Gap of an XYZ ferromagnet at its factorizing field on the checkerboard lattice

Spins ½ sit on the checkerboard lattice (each site has 4 axial bonds and 2 diagonal bonds). H sums a term h over the bonds: P + Q, where P projects on |↑↑⟩ − 2|↓↓⟩ and Q on the singlet. Bound the least nonzero level Δ in the limit of large tori.

All bounds are rounded outwards (lower ones down, upper ones up). The percentage width comes from the printed bounds.

In Pauli matrices, h = 1/2 − (9/20)XX′ − (1/20)YY′ − (3/20)(Z + Z′). The two uniform products of |↑⟩ ± (√2/2)|↓⟩ have zero energy, and overlap by 1/3 per site. This H also governs the second moments of a random circuit of Haar gates on sites of dimension 3.

Upper bounds. Call one ground state's spin 0 and the orthogonal spin 1. Then h gives 01 the energy 9/10 and 11 the energy 1/5, with amplitude −1/10 for 01 ↔ 10 and −√2/5 for 01 ↔ 11. Waves of a few flips become orthogonal to both ground states on large tori. One flip spread evenly over all sites costs 6 × 4/5 = 24/5. The normalized uniform waves of one flip, two on axial bonds and two on diagonal bonds have the matrix [[24/5,−4/5,−2√2/5], [−4/5,9,−√2/5], [−2√2/5,−√2/5,46/5]], whose lowest level gives Δ ≤ 4.58. Bloch waves of all configurations within 1, 2 moves of one flip (8, 46 per cell, 0.05 s) give 4.58, 4.55, and 93.4% of the best one's weight is on single flips. Allowing up to 4 moves gains nothing in the first 3 digits.

Lower bounds come from H² ≥ γH. In H², products of disjoint bonds are ≥ 0, and adjacent ones obey {h,h′} ≥ −c(h + h′), with c set by the worse parity sector of three spins:
on ↑↑↑, ↓↓↑, ↓↑↓, ↑↓↓: h + h′ = [[4,−4,0,−4], [−4,13,−5,0], [0,−5,10,−5], [−4,0,−5,13]]/10, {h,h′} = [[8,−28,40,−28], [−28,80,−65,41], [40,−65,50,−65], [−28,41,−65,80]]/100, c = 3/10
Also h² = h. So each bond is left with γ = 1 − 10 × 0.3 ≈ −2.0, which proves nothing.

Knabe's argument squares the star of bonds at each site, which counts each adjacent pair once and each h² twice. The star of 6 has gap ≥ 0.837. Then each bond is left with γ = 0.837 + 0.837 − 1, and Δ ≥ 0.674.
The triangles of bonds have gap 7/5. Square each instead, correct the count of h², and pay c for the adjacent pairs left over. Then each bond is left with γ = 2 × 7/5 − 1 − 6 × 0.3 = 0, which proves nothing.

A semidefinite program instead splits H² − γH, sharing out its nearby products and each P and Q among clusters so that every cluster's operator is ≥ 0:
clusters added | shapes so far | unknown weights | Δ ≥ | seconds
three connected sites | 5 | 14 | 0.247 | 0.05
a site with its neighbours and all their mutual bonds | 6 | 44 | 1.71 | 0.2
loops of 3, 4 and 8 sites | 8 | 58 | 2.57 | 1
all connected sets of 4 | 23 | 198 | 2.57 | 1
all connected sets of 5 | 78 | 1101 | 3.74 | 5
Without the products of disjoint bonds, the last row would give 1.52.

So 3.74 ≤ Δ ≤ 4.55, a width of 18% of the upper bound.